Ground-state bootstrap of a Kerr oscillator with three-photon driving

A bosonic mode a has, with no cut-off on the number of quanta,
  H = a†²a² − 2a†a + (a†³ + a³) + 0.1(a†³a + a†a³).
Bound its lowest eigenvalue E₀ on both sides.

Bounds, including derived ones, are rounded outwards (lower ones down, upper ones up). Widths and growth factors come from the printed numbers, and keep two significant digits.

Means are taken in a ground state, averaged over complex conjugation, so they are real. The equation of motion is
  [a, H] = 0.3a†²a + 2a†a² + 0.1a³ + 3a†² − 2a
For y(m, n) = ⟨a†ᵐaⁿ⟩, stationarity is the recursion
  0.1(m − 3n) y(m + 2, n) + 2(m − n) y(m + 1, n + 1) + 0.1(3m − n) y(m, n + 2) − 3n y(m + 2, n − 1) + 3m y(m − 1, n + 2) − 0.3n(n − 1) y(m + 1, n − 1) + (m − n)(m + n − 3) y(m, n) + 0.3m(m − 1) y(m − 1, n + 1) − 3n(n − 1) y(m + 1, n − 2) + 3m(m − 1) y(m − 2, n + 1) − 0.1n(n − 2)(n − 1) y(m, n − 2) + 0.1m(m − 2)(m − 1) y(m − 2, n) − n(n − 2)(n − 1) y(m, n − 3) + m(m − 2)(m − 1) y(m − 3, n) = 0
Some of its first cases, as ⟨[O, H]⟩ = 0, are
  O = a: 0.1⟨a³⟩ + 2.3⟨a†a²⟩ + 3⟨a²⟩ − 2⟨a⟩ = 0
  O = a²: 0.2⟨a⁴⟩ + 4⟨a†a³⟩ + 0.6⟨a†²a²⟩ + 6⟨a†a²⟩ − 2⟨a²⟩ + 0.6⟨a†a⟩ + 6⟨a⟩ = 0
  O = a†a²: −0.1⟨a†a⁴⟩ + 2.5⟨a†²a³⟩ − 3⟨a⁴⟩ + 6⟨a†a³⟩ + 0.6⟨a†a²⟩ + 6⟨a²⟩ = 0
  O = a³: 0.3⟨a⁵⟩ + 6⟨a†a⁴⟩ + 0.9⟨a†²a³⟩ + 9⟨a†²a²⟩ + 1.8⟨a†a²⟩ + 18⟨a†a⟩ + 0.6⟨a⟩ + 6 = 0
No operator lowers the ground energy, so ⟨O†[H, O]⟩ ≥ 0:
  O = a: −0.4⟨a†a³⟩ − 2⟨a†²a²⟩ − 3⟨a³⟩ + 2⟨a†a⟩ ≥ 0
  O = a†: 0.4⟨a†a³⟩ + 2⟨a†²a²⟩ + 3⟨a³⟩ + 0.6⟨a²⟩ + 2⟨a†a⟩ − 2 ≥ 0
  O = a†a: −0.4⟨a†a³⟩ − 9⟨a³⟩ ≥ 0
  O = a²: −0.8⟨a†²a⁴⟩ − 4⟨a†³a³⟩ − 6⟨a†a⁴⟩ − 0.6⟨a†a³⟩ + 2⟨a†²a²⟩ − 6⟨a³⟩ ≥ 0
  O = a†²: 0.8⟨a†²a⁴⟩ + 4⟨a†³a³⟩ + 6⟨a†a⁴⟩ + 4.6⟨a†a³⟩ + 22⟨a†²a²⟩ + 18⟨a³⟩ + 4.8⟨a²⟩ + 16⟨a†a⟩ − 4 ≥ 0

For a short certificate, H equals −14.5 + v†Gv, where the positive pivots of G's Gaussian elimination show that it is a sum of squares:
  v = (a², a†a, a, a†, 1), G = [0.627, 0.1, −0.216, 1, 0.327; 0.1, 0.373, 0.034, 0.182, −2.05; −0.216, 0.034, 0.117, −0.327, −0.542; 1, 0.182, −0.327, 1.61, 0.36; 0.327, −2.05, −0.542, 0.36, 12.89], pivots ≈ 0.63, 0.36, 0.029, 0.0078, 0.28
So E₀ ≥ −14.5.

By themselves, squares O†O with O above degree 2 add nothing, since their leading terms can't cancel. They count in the rows that impose both ⟨O†O⟩ ≥ 0 and ⟨O†[H, O]⟩ ≥ 0. The table has the least and greatest ⟨H⟩ that the constraints allow, for all O up to a degree, from exactly checked semidefinite duals. The width between them is relative to 0.513, the best upper bound's gain over the best coherent state, whose energy is about −10.057.

constraints | free moments | lower | upper | width | seconds
squares only | 8 | −13.104 | none | — | 0.01
both, degree 2 | 9 | −13.104 | −1.731 | 22 | 0.03
both, degree 3 | 12 | −11.192 | −3.417 | 15 | 0.05
both, degree 4 | 15 | −10.584 | −6.217 | 8.5 | 0.08
both, degree 5 | 18 | −10.5700047 | −10.218 | 0.69 | 0.2
both, degree 6 | 21 | −10.569997266 | −10.5660 | 0.0078 | 0.4
both, degree 7 | 24 | −10.569997266 | −10.569997265 | 1.9×10⁻⁹ | 0.8

A trial state with 70 oscillator states gives E₀ ≤ −10.569997265. With constraints left out at degree 6, and a looser tolerance that alone can cost up to 6×10⁻⁹, each bound's distance from the opposite end of the best interval, [−10.569997266, −10.569997265], grows by the factor in brackets:

restriction | lower | upper
O above degree 2 only annihilates | −12.396 (×1.8×10⁹) | −3.557 (×1800)
O above degree 2 has at most one creation operator | −10.624 (×5.4×10⁷) | −6.547 (×1000)
⟨O†[H, O]⟩ ≥ 0 only to degree 5, stationarity kept | −10.569997270 (×5.0) | −10.547 (×5.8)
⟨O†O⟩ only to degree 5 | −10.569997274 (×9.0) | −10.408 (×41)

With ⟨H⟩ at most the trial state's energy, the constraints bound other means, beside uncertified values.

mean of | certified at degree 6 | an optimum with squares only
a†a | [4.67355, 4.67357] | 5.24
a†²a² | [23.49315, 23.49316] | 23.85
a† + a | [2.04903, 2.04904] | 1.45
a†² + a² | [−5.33750, −5.33748] | −3.99

The best coherent state, rounded to a = 1 + 1.9i, gives E₀ ≤ −10.034. The ratio ⟨a†²a²⟩/⟨a†a⟩² is in [1.0755, 1.0756], so the quanta are bunched. The variance of a + a† is in [0.8110, 0.8112], below the vacuum's 1.